Confining the equilibrium size of ²Σ⁺ in three electrons on charges 1, 1, 1/3 and 1 (line)

Three electrons move in the continuum around fixed point charges: X(1), X(2), X(3) and X(4) lie on a line in that order, with spacing R. In atomic units Ĥ = h₁ + h₂ + h₃ + 1/r₁₂ + 1/r₁₃ + 1/r₂₃ + C/R, with h = −∇²/2 − 1/r_X(1) − 1/r_X(2) − (1/3)/r_X(3) − 1/r_X(4). Here C/R is the centres' exact repulsion, so C is 2·(1/3)/1 + 1/1 + (1/3)/2 + 1/2 + 1/3 ≈ 2.667. The point group is C∞v, of whose rotations about the z axis only multiples of 45° are used to sort the states. E(R) is the lowest level in ²Σ⁺ (totally symmetric). Where is its minimum, with the shape held fixed?

Bounds are rounded outwards (lower ones down, upper ones up), C is rounded down in the bound for small R, and each chord's constant term comes from its rounded slope. Gaps and percentages come from the printed numbers, and the gaps are rounded up.

At each size, h is replaced by certified lower bounds on its levels, and 1/r₁₂ by the smaller (Q r₁₂ Q)⁻¹ on a set Q of orbital pairs. That is Bazley's lower bound on E, and it also gives a ρ below the next level. A normalized ψ of K correlated Gaussians gives the upper bound λ, with residual r = (Ĥ − λ)ψ. For a shift c that makes Ĥ + c positive, (Ĥ − E)(Ĥ − ρ)/(Ĥ + c) ≥ 0. This weighted form of Temple's inequality puts E within the gap μ(ρ + c)/(ρ − λ) of λ, for a certified μ ≥ ⟨r|(Ĥ + c)⁻¹|r⟩, rounded up far enough to cover the rounding of λ. An uncertified scan with a small basis locates the well and guides the choice of sizes. At R = 1.66, where ρ = −1.444 and c = 6.294:

K | λ | weighted gap
16 | −1.628 | 0.0236·4.85/0.184 ≤ 0.623
32 | −1.638 | 0.0114·4.85/0.194 ≤ 0.285
64 | −1.642 | 0.00428·4.85/0.198 ≤ 0.105
128 | −1.6442 | 0.00124·4.85/0.2002 ≤ 0.0301
256 | −1.64464 | 0.000336·4.85/0.20064 ≤ 0.00813

The well's lowest upper bound is U = −1.64464, at R = 1.66. Other sizes, each with its own c, can do with fewer Gaussians where they lie well above that:

R | Bazley | ρ | K | λ | weighted gap | best lower bound L | seconds
0.5 | −0.2391 | −0.087 | 16 | −0.133 | 0.0865·8.78/0.046 ≤ 16.511 | −0.2391 | 23
1.05 | −1.5614 | −1.224 | 256 | −1.51126 | 0.000448·5.937/0.28726 ≤ 0.00926 | −1.52052 | 190
1.4 | −1.6605 | −1.373 | 256 | −1.62972 | 0.000378·5.223/0.25672 ≤ 0.00770 | −1.63742 | 180
1.66 | −1.6815 | −1.444 | 256 | −1.64464 | 0.000336·4.85/0.20064 ≤ 0.00813 | −1.65277 | 190
2 | −1.6523 | −1.460 | 256 | −1.63175 | 0.000278·4.807/0.17175 ≤ 0.00779 | −1.63954 | 170
2.4 | −1.6179 | −1.472 | 256 | −1.60215 | 0.000231·3.887/0.13015 ≤ 0.00690 | −1.60905 | 180
3.5 | −1.5464 | −1.504 | 128 | −1.5334 | 0.000477·3.755/0.0294 ≤ 0.0610 | −1.5464 | 57
5.5 | −1.5133 | −1.513 | 16 | −1.495 | no bound | −1.5133 | 18
9 | −1.5065 | −1.507 | 16 | −1.495 | no bound | −1.5065 | 42

Scaling lengths by R turns R²Ĥ into a kinetic energy plus R times a fixed potential, so R²E is concave and lies above its chords. Between sizes a and b, R²(E − U) is therefore at least its own chord less |U|(R − a)(b − R). Give each size with L > U the reach w = R√((L − U)/|U|), rounded down. By Cauchy–Schwarz, E stays above U between two sizes whose reaches add up to more than the step between them:

R | L − U | w | w + next w, against the step
0.5 | 1.40554 | 0.462 | 0.75 > 0.55
1.05 | 0.12412 | 0.288 | 0.3807 > 0.35
1.4 | 0.00722 | 0.0927 | —
1.66 | −0.00813 | no reach | —
2 | 0.00510 | 0.111 | 0.464 > 0.4
2.4 | 0.03559 | 0.353 | 1.208 > 1.1
3.5 | 0.09824 | 0.855 | 2.405 > 2
5.5 | 0.13134 | 1.55 | 4.15 > 3.5
9 | 0.13814 | 2.6 | —

For small R, uniting the centres and dropping the electrons' repulsion (1s² 2s, charge 10/3) gives E ≥ −12.5 + 2.6666/R, which is at least 0.83 up to R = 0.2. Its reach there is 0.245, and 0.707 > 0.3 joins it to R = 0.5. Over R ≤ 9, then, E is lowest between R = 1.4 and 2 (±18%), which proves a local minimum. The chords there, rounded down to R²E ≥ 4.03313 − 5.17320R and 5.22883 − 5.89350R, keep E above −1.6589 and −1.6607, so that minimum is in [−1.6607, −1.64464]. Reaching R = 9 from there costs at least 0.13814. The minimum is between 0.14464 and 0.1607 below separated centres with one 1s electron on a charge 1, one 1s electron on another charge 1 and one 1s electron on another charge 1 (−1/2 − 1/2 − 1/2 = −1.5), a depth known to ±5.3%. Other ways of breaking up, or of changing shape, may lie lower. Bazley's bounds alone first exceed U at R = 1.05 and 2.4, going outwards.